A moment hierarchy for spins 1/2 on a pentagonal orthobicupola

All 20 sites have spin s = 1/2. H = Σ J Sᵢ·Sⱼ over 40 bonds:
J = 1 on the path 1–2–…–10, the path 11–12–…–15, the path 16–17–…–20, 1–10, 1–11, 1–16, 2–11, 2–16, 3–12, 3–17, 4–12, 4–17, 5–13, 5–18, 6–13, 6–18, 7–14, 7–19, 8–14, 8–19, 9–15, 9–20, 10–15, 10–20, 11–15, 16–20
It has 1,048,576 states and 20 site symmetries. Enclose its ground-state energy E₀.

Bounds are rounded outwards (lower ones down, upper ones up). Gaps and percentages come from the printed bounds.

Luttinger–Tisza. As a matrix, J + diag(μ) ⪰ 0 for μ = 2.09 on {1…10} and 3.53 on {11…20}. Then H + ½Σ μSᵢ² is a sum of squares, and E₀ ≥ −½Σ μ s(s+1) = −½(10×2.09×0.75 + 10×3.53×0.75) ≥ −21.075. With s² instead, unentangled states have ⟨H⟩ ≥ −7.025.

Or split H into solvable pieces and their symmetry images, and add up the minima. S(A) sums the spins on the sites A:
  0.5 S₁·S(2,10,11,16) ≥ −0.5×(1/2)×(2 + 1) = −0.75 [10 images]
  0.5 S₁₁·S(1,2,12,15) ≥ −0.5×(1/2)×(2 + 1) = −0.75 [10 images]
Pairs in several pieces get their full J: 2×0.5 = 1 on 1–2, 1–10, 1–11, 11–12 (and pairs equivalent by symmetry). So E₀ ≥ −10×0.75 − 10×0.75 = −15. Luttinger–Tisza's optimum would make 0.5 S₁₁·S(1,2,12,15) ≈ −1.32, below its minimum.

Singlets on 1–16, 2–11, 3–17, 4–12, 5–18, 6–13, 7–19, 8–14, 9–20, 10–15 give E₀ ≤ −10×0.75 = −7.5.

Matrix-product states of spin 0 keeping 10, 30, 100 and 251 multiplets (3 s) certify E₀ ≤ −11.255, −11.372, −11.382 and −11.382. From below, minimize ⟨H⟩ over moments that obey ⟨O†O⟩ ≥ 0 for O in a growing span of operators, and two commutator conditions that any ground state meets. Quadratics are Sᵢ·Sⱼ, Sᵢ×Sⱼ and the symmetric traceless tensors SᵢᵃSⱼᵇ. Gaps are relative to the best trial energy, −11.382:
  the identity and the 20 spins, which is Luttinger–Tisza with the best μ (17 moments, <0.1 s): E₀ ≥ −21.052, gap 85%
  + quadratics on the 40 bonds (148 moments, 0.1 s): E₀ ≥ −12.104, gap 6.3%
  + quadratics on 105 pairs within distance 2 (624 moments, 1 s): E₀ ≥ −11.966, gap 5.1%
  + quadratics on all 190 pairs (851 moments, 4 s): E₀ ≥ −11.735, gap 3.1%
  + ⟨[H, Sᵢ·Sⱼ×Sₖ]⟩ = 0 (851 moments, 3 s): E₀ ≥ −11.707, gap 2.9%
  + ⟨[O†, [H, O]]⟩ ≥ 0 (851 moments, 11 s): E₀ ≥ −11.629, gap 2.2%
  + Sᵢ(Sⱼ·Sₖ) and Sᵢ·Sⱼ×Sₖ on connected sites (3287 moments, 42 s): E₀ ≥ −11.455, gap 0.64%
So −0.5728 ≤ E₀/20 ≤ −0.5691. Entanglement gains at least −7.025 + 11.382 = 4.357, and the enclosure's width, 0.073, is 1.7% of that.

The quadratics gain 9.317 in reaching −11.735. That bound falls to −11.922 (2% of the gain lost) without Sᵢ·Sⱼ, falls to −11.926 (2% of the gain lost) without Sᵢ×Sⱼ and falls to −11.746 (under 1% of the gain lost) without the tensors.

Uncertified mean ⟨Sᵢ·Sⱼ⟩ in the last relaxation (trial state in brackets), for 105 of the 190 pairs:
  distance 1: 0.139 (0.150) on 5 pairs like 1–2, −0.459 (−0.449) on 5 pairs like 1–10, −0.351 (−0.358) on 20 pairs like 1–11, −0.284 (−0.273) on 10 pairs like 11–12
  distance 2: −0.085 (−0.093) on 10 pairs like 1–3, 0.114 (0.113) on 20 pairs like 1–12, 0.183 (0.184) on 20 pairs like 1–15
  distance 3: −0.089 (−0.086) on 5 pairs like 1–4
  distance 4: 0.041 (0.038) on 10 pairs like 1–5
The pieces' gap of 32% arises as the trial state's unrounded correlations give 0.5 S₁·S(2,10,11,16) ≈ −0.51 against −0.75 and 0.5 S₁₁·S(1,2,12,15) ≈ −0.63 against −0.75.

With ⟨H⟩ at most the trial energy, quadratics and commutators certify that in any ground state ⟨Sᵢ·Sⱼ⟩, averaged over the 5 pairs like 1–2, is in [−0.073, 0.198], which leaves its sign open. Likewise S(S+1) ≤ 1.6, so the total spin is 0.